Bounds from closed walks for the mass-imbalanced Hubbard model on the plaquette ladder at n = 1

Spin-½ electrons move on an infinite one-dimensional lattice with sites A, B, C and D in each cell. Each cell's bonds, with the far end's cell offset in brackets, are of three types:
  α (in plaquettes): A–B, C–D, with t↑ = 1, t↓ = 0.6
  β (in plaquettes): A–C, B–D, with t↑ = 1, t↓ = 0.6
  γ (between plaquettes): B–A(1), D–C(1), with t↑ = 0.8, t↓ = 0.48
Each site has three bonds.

  H = Σ_bonds [−t↑ T↑_ij − t↓ T↓_ij] + Σ_sites U d_i,

with T↑_ij = c†_i↑ c_j↑ + h.c., T↓_ij = c†_i↓ c_j↓ + h.c., n_i = n_i↑ + n_i↓ and d_i = n_i↑ n_i↓. Here U = 12. There is n = 1 electron per site, with any magnetization, and e is the ground-state energy per site. What do closed walks prove about e and ⟨d⟩?

Bounds are rounded outwards (lower ones down, upper ones up). Gaps come from the printed bounds, as does the percentage after “at least”, which is rounded down.

The Langer–Mattis bound. The lattice is bipartite, with A and D on one side and B and C on the other, so averaging over particle–hole conjugation makes every ⟨n_iσ⟩ = ½. Then b_iσ = (2n_i,−σ − 1)c_iσ has {b, b†} = 1 and ⟨{c, b†}⟩ = 0, so c and b obey Pauli's principle as two orbitals would. Since d = (c†b + b†c)/4 + n_σ/2, H is quadratic in them apart from U/4 per site, and a level ε of the spin-up hopping matrix gives the block [[ε, 1.875], [1.875, 0]] for spin up and 0.6 times that for spin down, with U shared in the ratio of the hoppings. Filling the negative levels gives
  e ≥ 3 − avg √(0.64ε² + 9),
where avg is the mean over that matrix's spectrum. The Fermi sea of the mean hopping in a staggered magnetic field ±Δ has ⟨d_i⟩ = ¼ − m_i², m_i being its staggered shift of ⟨n_i↑⟩. With |U|m² ≥ 2Δm − Δ²/|U|,
  e ≤ 3 + Δ²/12 − avg √(0.64ε² + Δ²).

At wave number k the levels solve ε⁴ − (5.28 + 3.2 cos k)ε² + 1.6896 + 2.048 cos k + 1.28 cos 2k = 0. Let w count the walks of j steps to each site, weighted by the product of their t. Then Σw², averaged over the start, is M_2j = avg ε^2j.
  From A (and likewise B, C and D), by j:
    1: 1 on B, C; 0.8 on B(−1). Σw² = 2.64.
    2: 2.64 on A; 2 on D; 1.6 on D(−1); 0.8 on A(−1), A(1). Σw² = 14.8096.
    3: 5.92 on C; 5.28 on B; 4.512 on B(−1); 2.4 on C(−1), C(1); 0.8 on B(1); 0.64 on B(−2). Σw² = 95.852544.
    4: 14.8096 on A; 13.12 on D; 11.648 on D(−1); 7.424 on A(−1), A(1); 3.2 on D(1); 2.56 on D(−2); 0.64 on A(−2), A(2). Σw² ≈ 654.98.
Carried on to j = 6, this gives M_2 = 2.64, M_4 = 14.8096, M_6 = 95.852544, M_8 ≈ 654.98, M_10 ≈ 4611.3 and M_12 ≈ 33093. Numbers marked ≈ are rounded from exact fractions, which the later steps use.

In x = ε², the square root has negative even derivatives and positive odd ones. So Gauss's quadrature overestimates its mean, and Radau's, with an extra node at x = 0, underestimates it.
  One Gauss node, at M_2: e ≥ 3 − √(0.64 × 2.64 + 9) ≥ −0.2695.
  One Radau node, at M_4/M_2 = 4628/825 with weight M_2²/M_4 = 1089/2314, and Δ = 5.9: 3 + 3481/1200 − (1225/2314) × 5.9 − (1089/2314)√(0.64 × 4628/825 + 34.81) gives e ≤ −0.1388.
More nodes are zeros of the orthogonal polynomials P_(j+1) = εP_j − a_j P_(j−1), with a_j = 2.64, 98/33, 65872/40425, 391512/201733, ≈2.2006, ≈1.6291. An equation with ≈ has rounded coefficients, and the nodes solve the exact one. Each sum is of weight × square root, and its bound is certified from unrounded values.
  Gauss, to M_6: 30625x² − 221700x + 131744 = 0 at 0.65318 and 6.58600; 0.66511 × 3.06888 + 0.33489 × 3.63525 ≈ 3.25855, so e ≥ −0.2586.
  Radau, to M_8, Δ = 5.9: x² − 9.1799x + 15.189 ≈ 0 at 2.16531 and 7.01462; 0.37945 × 5.90000 + 0.35323 × 6.01629 + 0.26732 × 6.26892 ≈ 6.03970, so e ≤ −0.1388.
  Gauss, to M_10: x³ − 11.381x² + 31.12x − 9.4668 ≈ 0 at 0.34686, 3.74394 and 7.28975; 0.55004 × 3.03677 + 0.23432 × 3.37581 + 0.21564 × 3.69668 ≈ 3.25852, so e ≥ −0.2586.
  Radau, to M_12, Δ = 5.9: x³ − 13.01x² + 46.075x − 34.212 ≈ 0 at 1.00636, 4.57874 and 7.42460; 0.27445 × 5.90000 + 0.33958 × 5.95433 + 0.19938 × 6.14332 + 0.18659 × 6.28981 ≈ 6.03970, so e ≤ −0.1388.
Walks of 16, 24 or 32 steps give −0.2586 ≤ e ≤ −0.1388, in <0.1 s. By Radau's rule the lower formula is at most −0.2585.

Anderson's bound instead spreads one cell of H − μN over equivalent terms of an operator h on the sites A0 B0 C0 D0 A1 C1, numbered from 1, and takes its lowest level over all particle numbers. Sites are named by position, so B1 is site B of cell 1. The best weights, at μ = 6, round to
  h = −1.2(T↓_12 + T↓_34)/2 − 0.13 T↓_13 − 1.07 T↓_24 − 0.96(T↓_25 + T↓_46)/2 − 2(T↑_12 + T↑_34)/2 − 0.22 T↑_13 − 1.75 T↑_24 − 0.03 T↑_56 − 1.6(T↑_25 + T↑_46)/2 + 4.75(d_1 + d_3)/2 + 43.22(d_2 + d_4)/2 + 0.03(d_5 + d_6)/2 − 2.38(n_1 + n_3)/2 − 21.61(n_2 + n_4)/2 − 0.01(n_5 + n_6)/2.
With 0, 1, 2, … electrons the lowest levels are about 0.00, −12.69, −22.19, −23.57, −24.70, −24.754, −24.784, −24.749, −24.69, −23.57, −22.19, −12.69, 0.00. The proved minimum gives e ≥ [−24.7840 + 6 × 4]/4 = −0.1960.
Below, U varies, and the best bounds' gap is relative to |upper bound|.
U | Langer–Mattis | cluster | upper bound | gap
3 | −0.6323 | −0.6542 | −0.4723 | 34%
6 | −0.4370 | −0.3826 | −0.2674 | 43%
12 | −0.2586 | −0.1960 | −0.1388 | 41%
24 | −0.1375 | −0.0976 | −0.0701 | 39%
48 | −0.0700 | −0.0485 | −0.0351 | 38%
The cluster is better at U = 6, 12, 24 and 48. At large U the two formulas tend to −3.3792/|U| and −1.6896/|U|.

At U = 12, a matrix-product state of bond dimension 100 improves the upper bound to −0.1780, so at least 32% of the gap between the two 32-step bounds lies on the upper side. Thus −0.1960 ≤ e ≤ −0.1780. The lower bound comes from the cluster, as worked above. Since e is concave in U with slope ⟨d⟩, the chord to U = 24 gives ⟨d⟩ ≥ (−0.0976 + 0.1780)/12 ≥ 0.006, and that to U = 6 gives ⟨d⟩ ≤ (−0.1780 + 0.3826)/6 ≤ 0.035. Uncertified, the lower formula's slope is 0.018, and the best trial state has 0.014.